The first heavy-hole miniband of a Ge/SiGe superlattice with seven layers in 19 nm

At zero in-plane momentum, a heavy hole's envelope u(z) has H = −(d/dz) p (d/dz) + V, with p = (38.1/m) meV nm² for a relative mass m. These model layers repeat without end:

layer | material | d (nm) | V (meV) | m
1 | Si0.3Ge0.7 | 0.5 | 210 | 0.22
2 | Ge | 5 | 0 | 0.2
3 | Si0.3Ge0.7 | 1.5 | 210 | 0.22
4 | Ge | 5 | 0 | 0.2
5 | Si0.3Ge0.7 | 1.2 | 210 | 0.22
6 | Ge | 5 | 0 | 0.2
7 | Si0.15Ge0.85 | 0.8 | 100 | 0.21

Enclose miniband 1 for all Bloch vectors, in meV.

All bounds are rounded outwards (lower ones down, upper ones up). Widths, gaps and percentages come from the printed bounds.

A free (Neumann) cut lets u jump, so it can only lower the levels. A hard (Dirichlet) one forces u = 0, and can only raise them. Neither leaves any dependence on the Bloch vector. Cutting all seven interfaces leaves boxes with levels V + p(jπ/d)², from j = 0 if free and j = 1 if hard. Here p ≈ 173.18, 190.5, 173.18, 190.5, 173.18, 190.5, 181.43 and pπ²/d² ≈ 6837, 75.2, 760, 75.2, 1187, 75.2, 2798. Rounded outwards, the free levels start 0, 0 and the hard ones 76, 76.

Cutting through the middles of layers 1, 3 and 5 leaves three wells.

between layers | lowest free levels ≥ | lowest hard levels ≤
1 and 3 | 21.7, 107.9 | 53.2
3 and 5 | 28.2 | 48.1
5 and 1 | 25.6 | 44.4, 177.0

Sorted, these put miniband 1 in [21.7, 44.4] and miniband 2 above 25.6, which doesn't separate them.

Each level is certified by a count. A layer's solution with end values u and w gives ⟨H − E⟩ = a(u² + w²) − 2buw, where q = √(|E − V|/p), a = pq cot qd and b = pq/sin qd (hyperbolic if E < V). Adding these forms gives an exact Schur complement, a cyclic matrix in which neighbouring interfaces couple by −b (the last by +b if u is antiperiodic). So the levels below E number Σ ⌊qd/π⌋, over layers with E > V, plus that matrix's negative pivots (Wittrick–Williams).

By Floquet theory the bottom of miniband 1 is the first periodic level. At E = 25.4, with p and q unrounded in the later columns:

layer | E − V | q | qd | a | b
1 | −184.6 | 1.0324 | 0.516 | 376.60 | 331.45
2 | 25.4 | 0.3651 | 1.826 | −18.13 | 71.88
3 | −184.6 | 1.0324 | 1.549 | 195.72 | 79.60
4 | 25.4 | 0.3651 | 1.826 | −18.13 | 71.88
5 | −184.6 | 1.0324 | 1.239 | 211.56 | 113.09
6 | 25.4 | 0.3651 | 1.826 | −18.13 | 71.88
7 | −74.6 | 0.6412 | 0.513 | 246.34 | 217.14

From the interface before layer 1, the diagonal is 622.94, 358.47, 177.59, 177.59, 193.43, 193.43, 228.21 and the corner entry −217.14. These rounded entries have pivots 623, 182, 149, 135, 155, 111, 0.28, of the same signs as the exact ones, so the count is 0 + 0 = 0 and the bottom is above 25.4.

The top of miniband 1 is the first antiperiodic level. At E = 27.5:

layer | E − V | q | qd | a | b
1 | −182.5 | 1.0266 | 0.513 | 376.26 | 331.61
2 | 27.5 | 0.3799 | 1.900 | −24.70 | 76.48
3 | −182.5 | 1.0266 | 1.540 | 194.91 | 79.91
4 | 27.5 | 0.3799 | 1.900 | −24.70 | 76.48
5 | −182.5 | 1.0266 | 1.232 | 210.86 | 113.39
6 | 27.5 | 0.3799 | 1.900 | −24.70 | 76.48
7 | −72.5 | 0.6321 | 0.506 | 245.80 | 217.40

From the interface before layer 1, the diagonal is 622.06, 351.56, 170.21, 170.21, 186.16, 186.16, 221.10 and the corner entry 217.40. These rounded entries have pivots 622, 175, 137, 124, 139, 93.5, −0.49, of the same signs as the exact ones, so the count is 0 + 1 = 1 and the top is below 27.5.

Bisecting on the same count gives the levels for each choice of cut:

cut at | bottom ≥ | top ≤ | excess over the last row's width | time
every interface | 0 | 76 | 3589% | –
every barrier | 21.7 | 44.4 | 1002% | 0.2 s
middle of layer 1 only | 23.46 | 31.35 | 283% | 83 ms on average
middle of layer 2 only | 24.30 | 29.52 | 153% | –
middle of layer 3 only | 25.34 | 27.64 | 12% | –
middle of layer 4 only | 25.25 | 27.69 | 18% | –
middle of layer 5 only | 24.92 | 29.08 | 102% | –
middle of layer 6 only | 24.04 | 31.83 | 278% | –
middle of layer 7 only | 20.2 | 32.1 | 478% | –
no cut | 25.41 | 27.47 | – | 70 ms

The free cut in layer 1 loses about 2.0 at the bottom. Adding γu² just after it and subtracting γu² just before it changes nothing in the uncut crystal, but makes the bound 24.88 at γ = 12, 25.41 at γ = 23 and 24.06 at γ = 47 meV nm. These γ are chosen from the uncut crystal's edge state, as about half, once and twice its p(du/dz)/u ≈ 23.4 there.

With no cut, the bottom is also at most 25.42 and the top at least 27.46, so the width lies in [2.04, 2.06]. Miniband 2 starts in [32.29, 32.30], so the gap above lies in [4.82, 4.84].